Squares of differential operators for a position-dependent mass

(a) On the line, with p = −i d/dx, let H = (1/2)px²p + p² + x⁴ + x². Enclose E₀, the infimum of ⟨H⟩.
(b) As in (a), with H = px²p + p² + x⁴ + x².
(c) As in (a), with H = 3px²p + p² + x⁴ + x².

Bounds are rounded outwards (lower ones down, upper ones up). Gaps and percentages come from the rounded numbers as printed.

(a) H is real, so take ψ real. Products are reduced by parts: ∫fψψ′ = −½∫f′ψ².

The squares
  ‖x²ψ − (1/2)ψ‖² = ⟨x⁴ − x² + 1/4⟩
  (1/2)‖xψ′‖² = ⟨(1/2)px²p⟩
  ‖ψ′ + (7/5)xψ‖² = ⟨p² + (49/25)x² − 7/5⟩
  (1/25)‖xψ‖² = ⟨(1/25)x²⟩
add up to ⟨H − 23/20⟩, so E₀ ≥ 23/20 = 1.15.

Mixing xψ′ into the squares does better:
  ‖x²ψ + (7/10)xψ′ + (7/100)ψ‖² = ⟨(49/100)px²p + x⁴ − (49/25)x² − 441/10000⟩
  (1/100)‖xψ′ + (1/10)ψ‖² = ⟨(1/100)px²p − 9/10000⟩
  ‖ψ′ + (17/10)xψ‖² = ⟨p² + (289/100)x² − 17/10⟩
  (7/100)‖xψ‖² = ⟨(7/100)x²⟩
These add up to ⟨H − 349/200⟩, so E₀ ≥ 349/200 = 1.745.

The state e^(−5x²/6) has ⟨px²p⟩ = 3/4, ⟨p²⟩ = 5/6, ⟨x⁴⟩ = 27/100 and ⟨x²⟩ = 3/10, so E₀ ≤ 3/8 + 5/6 + 27/100 + 3/10 = 1067/600 < 1.7784.

So 1.7450 ≤ E₀ ≤ 1.7784, a gap of 2.2% of the height above the least value of H's Weyl symbol (1.53). Numerically (uncertified) E₀ ≈ 1.77697. On the same scale the lower bounds 1.1500 and 1.7450 miss it by 41% and 2.1%, and the upper by 0.093%.

(b) The squares
  ‖x²ψ − (1/2)ψ‖² = ⟨x⁴ − x² + 1/4⟩
  ‖xψ′‖² = ⟨px²p⟩
  ‖ψ′ + (7/5)xψ‖² = ⟨p² + (49/25)x² − 7/5⟩
  (1/25)‖xψ‖² = ⟨(1/25)x²⟩
add up to ⟨H − 23/20⟩, so E₀ ≥ 23/20 = 1.15.

Mixing xψ′ into the squares does better:
  ‖x²ψ + xψ′ + (3/10)ψ‖² = ⟨px²p + x⁴ − (12/5)x² − 21/100⟩
  ‖ψ′ + (9/5)xψ‖² = ⟨p² + (81/25)x² − 9/5⟩
  (4/25)‖xψ‖² = ⟨(4/25)x²⟩
These add up to ⟨H − 201/100⟩, so E₀ ≥ 201/100 = 2.01.

The state e^(−3x²/4) has ⟨px²p⟩ = 3/4, ⟨p²⟩ = 3/4, ⟨x⁴⟩ = 1/3 and ⟨x²⟩ = 1/3, so E₀ ≤ 3/4 + 3/4 + 1/3 + 1/3 = 13/6 < 2.167.

So 2.010 ≤ E₀ ≤ 2.167, a gap of 9.6% of the height above the least value of H's Weyl symbol (1.63). Numerically (uncertified) E₀ ≈ 2.1302. On the same scale the lower bounds 1.150 and 2.010 miss it by 60% and 7.4%, and the upper by 2.3%.

(c) The squares
  ‖x²ψ − (1/2)ψ‖² = ⟨x⁴ − x² + 1/4⟩
  3‖xψ′‖² = ⟨3px²p⟩
  ‖ψ′ + (7/5)xψ‖² = ⟨p² + (49/25)x² − 7/5⟩
  (1/25)‖xψ‖² = ⟨(1/25)x²⟩
add up to ⟨H − 23/20⟩, so E₀ ≥ 23/20 = 1.15.

Mixing xψ′ into the squares does better:
  ‖x²ψ + (17/10)xψ′ + (3/5)ψ‖² = ⟨(289/100)px²p + x⁴ − (39/10)x² − 33/50⟩
  (11/100)‖xψ′ + (8/11)ψ‖² = ⟨(11/100)px²p − 6/275⟩
  ‖ψ′ + (11/5)xψ‖² = ⟨p² + (121/25)x² − 11/5⟩
  (3/50)‖xψ‖² = ⟨(3/50)x²⟩
These add up to ⟨H − 317/110⟩, so E₀ ≥ 317/110 > 2.88.

The state e^(−x²) has ⟨px²p⟩ = 3/4, ⟨p²⟩ = 1, ⟨x⁴⟩ = 3/16 and ⟨x²⟩ = 1/4, so E₀ ≤ 9/4 + 1 + 3/16 + 1/4 = 59/16 < 3.69.

So 2.88 ≤ E₀ ≤ 3.69, a gap of 43% of the height above the least value of H's Weyl symbol (1.90). Numerically (uncertified) E₀ ≈ 3.400. On the same scale the lower bounds 1.15 and 2.88 miss it by 118% and 27%, and the upper by 15%.